Interstitial ordering on the stacked triangular lattice, with V₁, V₂, V₃ and W

The infinite stacked triangular lattice consists of the integer points (x, y, z), with metric R² = x² + xy + y² + 2z². Each site has an occupation n = 0 or 1, and H = Σ V nᵢnⱼ + Σ W nᵢnⱼnₖ, counting each pair once, with couplings labelled by symmetry class. The particles model guest atoms in the galleries of a layered host, ignoring any lower symmetry of the host. W acts on every image of the triangle (0,0,0), (1,0,0), (1,1,0) (6 per site).

class | R² | example | pairs per site
1 | 1 | (0,0,0) to (1,0,0) | 3
2 | 2 | (0,0,0) to (0,0,1) | 1
3 | 3 | (0,0,0) to (1,0,1), Δz = ±1 | 6

Bound the least energy per site E₀ at each filling θ from 0 to 1, for (V₁, V₂, V₃, W) = (6, 2, −1, 2), (4, 3, 1, −1), (4, 3, 4, −1), (20, 11, 5, −4) and (12, 12, 9, −5).

With spatial averages θ = ⟨n⟩, P = ⟨nᵢnⱼ⟩ and T = ⟨nᵢnⱼnₖ⟩, the energy per site is E = 3V₁P₁ + V₂P₂ + 6V₃P₃ + 6WT. An inequality that holds in every state of a small cluster can be averaged over all the cluster's symmetry images. That makes it a linear constraint on these moments in any configuration, periodic or not. Below, a, b, c, … are the values on a cluster's sites, in order, and brackets give the classes of their pairs. Coexisting domains of two structures attain the chord between their points (θ, E). Kanamori's method proves a chord to be E₀ by writing E minus the chord as a sum of nonnegative terms.

For (6, 2, −1, 2), E = 18P₁ + 2P₂ − 6P₃ + 12T. A search of periodic cells suggests these structures, with moments (θ, P₁, P₂, P₃, T):
I: the empty lattice; (0, 0, 0, 0, 0); E = 0
II: particles only where x − y − z ≡ 0 mod 3 (3-site cell); (1/3, 0, 0, 1/6, 0); E = −1
III: particles only where y + z ≡ 0 mod 2 (2-site cell); (1/2, 1/6, 0, 1/3, 0); E = 1
IV: vacancies only at (0,0,0), with periods (1,0,1), (1,0,−1), (0,2,0) (4-site cell); (3/4, 1/2, 1/2, 7/12, 1/4); E = 19/2
V: the full lattice; (1, 1, 1, 1, 1); E = 26

On the triangle a (0,0,0), b (0,1,0), c (1,0,1) [ab in class 1; ac, bc in 3], the integer N = a+b−c has ⟨N⟩ = θ and ⟨N²⟩ = 3θ + 2P₁ − 4P₃, so N(N−1) ≥ 0 gives L₁ = θ + P₁ − 2P₃ ≥ 0.
Chord I–II is exact, as E + 3θ = 3L₁ + 15P₁ + 2P₂ + 12T ≥ 0.
On the equilateral triangle a (0,0,0), b (1,0,0), c (0,1,0) [all pairs in class 1], (a+b+c−1)(a+b+c−2) ≥ 0 gives L₂ = 1 − 3θ + 3P₁ ≥ 0.
Chord II–III is exact, as E − (12θ − 5) = 3L₁ + 5L₂ + 2P₂ + 12T ≥ 0.
On (0,0,0), (0,0,1) [in class 2], L₃ = ⟨(1−a)(1−b)⟩ = 1 − 2θ + P₂ ≥ 0.
On the centred triangle a (1,−1,0), b (−1,0,0), c (0,0,0), d (0,1,0) [ac, bc, cd in class 1; abc, acd, bcd in T], L₄ = ⟨abcd + c(1−a)(1−b)(1−d)⟩ = θ − 3P₁ + 3T ≥ 0.
On the tetrahedron a (0,0,0), b (0,1,0), c (1,1,0), d (1,0,1) [ad, bd, cd in class 3; abc in T], L₅ = ⟨abc(1−d) + ad(1−b)(1−c) + d(1−a)(1−c) + d(1−a)(1−b)⟩ = 2θ − 3P₃ + T ≥ 0.
On the rhombus a (0,0,0), b (1,0,0), c (0,1,0), d (1,1,0), add these lines, whose means follow the arrows:
  −2(a + d) − 3(b + c) → −10θ
  2bc + ab + ac + bd + cd → 6P₁
  abd + acd → 2T
Over 2⁴ states the least sum is −4, so L₆ = 2 − 5θ + 3P₁ + T ≥ 0.
Chord III–IV is exact, as E − (34θ − 16) = 2L₃ + L₄ + 2L₅ + 7L₆ ≥ 0.
On (0,0,0), (1,0,0) [in class 1], L₇ = ⟨(1−a)(1−b)⟩ = 1 − 2θ + P₁ ≥ 0.
On (0,0,0), (1,0,0), (1,1,0) [ab, bc in class 1; abc in T], L₈ = ⟨b(1−a)(1−c)⟩ = θ − 2P₁ + T ≥ 0.
Chord IV–V is exact, as E − (66θ − 40) = 2L₃ + 2L₅ + 38L₇ + 10L₈ ≥ 0.

So at chemical potential μ the ground state has θ = 1/3 for −3 < μ < 12, θ = 1/2 for 12 < μ < 34 and θ = 3/4 for 34 < μ < 66. A linear program at fixed θ also bounds E₀, starting from the range that the one-site moment leaves each term alone (Fréchet's inequalities). The table gives its bound at the θ of II, III and IV as larger clusters are admitted, and the worst gap there, relative to the 4 by which III beats a random arrangement with the same θ, which has E = 5.

θ | 1/3 | 1/2 | 3/4 | gap
each term alone (Fréchet) | −2 | −3 | 17/2 | 100%
plus L on ≤ 3 sites | −1 | 1 | 37/4 | 6.3%
plus L on ≤ 4 sites | −1 | 1 | 19/2 | 0

For (4, 3, 1, −1), E = 12P₁ + 3P₂ + 6P₃ − 6T. The candidates are:
I: θ = 0, E = 0
VI: particles only where 2x − 2y + 3z ≡ 0 mod 6 (6-site cell); (1/6, 0, 0, 0, 0); E = 0
II: θ = 1/3, E = 1
VII: particles only where z ≡ 0 mod 2 (2-site cell); (1/2, 1/2, 0, 0, 1/2); E = 3
VIII: vacancies only where x − y − z ≡ 0 mod 3 (3-site cell); (2/3, 1/3, 1/3, 1/2, 1/3); E = 6
IX: vacancies only where 2x − 2y + 3z ≡ 0 mod 6 (6-site cell); (5/6, 2/3, 2/3, 2/3, 2/3); E = 10
V: θ = 1, E = 15

On the sites of L₈, ⟨ab(1−c) + bc(1−a)⟩ = 2P₁ − 2T, so L₉ = P₁ − T ≥ 0.
Chord I–VI is exact, as E = 6L₉ + 6P₁ + 3P₂ + 6P₃ ≥ 0.
On a (0,0,0), b (1,0,0), c (0,1,0), d (0,0,1), e (1,0,1), f (0,1,1) [ab, ac, bc, de, df, ef in 1; ad, be, cf in 2; ae, af, bd, bf, cd, ce in 3], N = a+b+c+d+e+f has ⟨N⟩ = 6θ and ⟨N²⟩ = 6θ + 12P₁ + 6P₂ + 12P₃, so (N−1)(N−2) ≥ 0 gives L₁₀ = 1 − 6θ + 6P₁ + 3P₂ + 6P₃ ≥ 0.
Chord VI–II is exact, as E − (6θ − 1) = 6L₉ + L₁₀ ≥ 0.
On the sites of L₁₀, N = a+b+c+d+e+f has ⟨N⟩ = 6θ and ⟨N²⟩ = 6θ + 12P₁ + 6P₂ + 12P₃, so (N−2)(N−3) ≥ 0 gives L₁₁ = 1 − 4θ + 2P₁ + P₂ + 2P₃ ≥ 0.
Chord II–VII is exact, as E − (12θ − 3) = 6L₉ + 3L₁₁ ≥ 0.
On the sites of L₁₀, N = a+b+c+d+e+f has ⟨N⟩ = 6θ and ⟨N²⟩ = 6θ + 12P₁ + 6P₂ + 12P₃, so (N−3)(N−4) ≥ 0 gives L₁₂ = 2 − 6θ + 2P₁ + P₂ + 2P₃ ≥ 0.
Chord VII–VIII is exact, as E − (18θ − 6) = 6L₉ + 3L₁₂ ≥ 0.
On the sites of L₁₀, N = a+b+c+d+e+f has ⟨N⟩ = 6θ and ⟨N²⟩ = 6θ + 12P₁ + 6P₂ + 12P₃, so (N−4)(N−5) ≥ 0 gives L₁₃ = 10 − 24θ + 6P₁ + 3P₂ + 6P₃ ≥ 0.
Chord VIII–IX is exact, as E − (24θ − 10) = 6L₉ + L₁₃ ≥ 0.
On (0,0,0), (1,0,1) [in class 3], L₁₄ = ⟨(1−a)(1−b)⟩ = 1 − 2θ + P₃ ≥ 0.
Chord IX–V is exact, as E − (30θ − 15) = 3L₃ + 6L₇ + 6L₉ + 6L₁₄ ≥ 0.
So θ = 1/6 for 0 < μ < 6, θ = 1/3 for 6 < μ < 12, θ = 1/2 for 12 < μ < 18, θ = 2/3 for 18 < μ < 24 and θ = 5/6 for 24 < μ < 30. At θ = 2/3 the linear program's bound, with Fréchet's inequalities always kept, drops from 6 to 4 without L₉. No other single L matters there.

For (4, 3, 4, −1), E = 12P₁ + 3P₂ + 24P₃ − 6T. The candidates are:
I: θ = 0, E = 0
VI: θ = 1/6, E = 0
X: particles only where x − y ≡ 0 mod 3 (3-site cell); (1/3, 0, 1/3, 0, 0); E = 1
VII: θ = 1/2, E = 3
XI: vacancies only where x − y ≡ 0 mod 3 (3-site cell); (2/3, 1/3, 2/3, 1/3, 1/3); E = 12
IX: θ = 5/6, E = 22
V: θ = 1, E = 33

Chord I–VI is exact, as E = 6L₉ + 6P₁ + 3P₂ + 24P₃ ≥ 0.
Chord VI–X is exact, as E − (6θ − 1) = 6L₉ + L₁₀ + 18P₃ ≥ 0.
Chord X–VII is exact, as E − (12θ − 3) = 6L₉ + 3L₁₁ + 18P₃ ≥ 0.
Chord VII–XI is exact, as E − (54θ − 24) = 6L₉ + 3L₁₂ + 18L₁₄ ≥ 0.
Chord XI–IX is exact, as E − (60θ − 28) = 6L₉ + L₁₃ + 18L₁₄ ≥ 0.
Chord IX–V is exact, as E − (66θ − 33) = 3L₃ + 6L₇ + 6L₉ + 24L₁₄ ≥ 0.
So θ = 1/6 for 0 < μ < 6, θ = 1/3 for 6 < μ < 12, θ = 1/2 for 12 < μ < 54, θ = 2/3 for 54 < μ < 60 and θ = 5/6 for 60 < μ < 66. At θ = 1/2 the linear program's bound drops from 3 to 3/2 without L₉. No other single L matters there.

For (20, 11, 5, −4), E = 60P₁ + 11P₂ + 30P₃ − 24T. The candidates are:
I: θ = 0, E = 0
VI: θ = 1/6, E = 0
X: θ = 1/3, E = 11/3
XII: particles only where 2x − 2y + 3z ≡ 0, 1, 3 mod 6 (6-site cell); (1/2, 1/6, 1/3, 1/6, 1/6); E = 44/3
XI: θ = 2/3, E = 88/3
IX: θ = 5/6, E = 154/3
V: θ = 1, E = 77

Chord I–VI is exact, as E = 24L₉ + 36P₁ + 11P₂ + 30P₃ ≥ 0.
Chord VI–X is exact, as E − (22θ − 11/3) = 24L₉ + (11/3)L₁₀ + 14P₁ + 8P₃ ≥ 0.
On the sites of L₁, (a+b+c−1)(a+b+c−2) ≥ 0 gives L₁₅ = 1 − 3θ + P₁ + 2P₃ ≥ 0.
Chord X–XII is exact, as E − (66θ − 55/3) = (10/3)L₂ + 24L₉ + 11L₁₁ + 4L₁₅ ≥ 0.
Chord XII–XI is exact, as E − (88θ − 88/3) = (10/3)L₂ + 24L₉ + 11L₁₂ + 4L₁₅ ≥ 0.
Chord XI–IX is exact, as E − (132θ − 176/3) = 14L₇ + 24L₉ + (11/3)L₁₃ + 8L₁₄ ≥ 0.
Chord IX–V is exact, as E − (154θ − 77) = 11L₃ + 36L₇ + 24L₉ + 30L₁₄ ≥ 0.
So θ = 1/6 for 0 < μ < 22, θ = 1/3 for 22 < μ < 66, θ = 1/2 for 66 < μ < 88, θ = 2/3 for 88 < μ < 132 and θ = 5/6 for 132 < μ < 154. At θ = 2/3 the linear program's bound drops from 88/3 to 64/3 without L₉. No other single L matters there.

For (12, 12, 9, −5), E = 36P₁ + 12P₂ + 54P₃ − 30T. The candidates are:
I: θ = 0, E = 0
VI: θ = 1/6, E = 0
XIII: particles only where 2x − 2y + 3z ≡ 0, 2 mod 6 (6-site cell); (1/3, 1/6, 0, 0, 1/6); E = 1
VII: θ = 1/2, E = 3
XIV: vacancies only where 2x − 2y + 3z ≡ 0, 2 mod 6 (6-site cell); (2/3, 1/2, 1/3, 1/3, 1/2); E = 25
IX: θ = 5/6, E = 48
V: θ = 1, E = 72

Chord I–VI is exact, as E = 30L₉ + 6P₁ + 12P₂ + 54P₃ ≥ 0.
Chord VI–XIII is exact, as E − (6θ − 1) = 30L₉ + L₁₀ + 9P₂ + 48P₃ ≥ 0.
Chord XIII–VII is exact, as E − (12θ − 3) = 30L₉ + 3L₁₁ + 9P₂ + 48P₃ ≥ 0.
Chord VII–XIV is exact, as E − (132θ − 63) = 9L₃ + 30L₉ + 3L₁₂ + 48L₁₄ ≥ 0.
Chord XIV–IX is exact, as E − (138θ − 67) = 9L₃ + 30L₉ + L₁₃ + 48L₁₄ ≥ 0.
Chord IX–V is exact, as E − (144θ − 72) = 12L₃ + 6L₇ + 30L₉ + 54L₁₄ ≥ 0.
So θ = 1/6 for 0 < μ < 6, θ = 1/3 for 6 < μ < 12, θ = 1/2 for 12 < μ < 132, θ = 2/3 for 132 < μ < 138 and θ = 5/6 for 138 < μ < 144.

The searches whose results were kept took 2 s.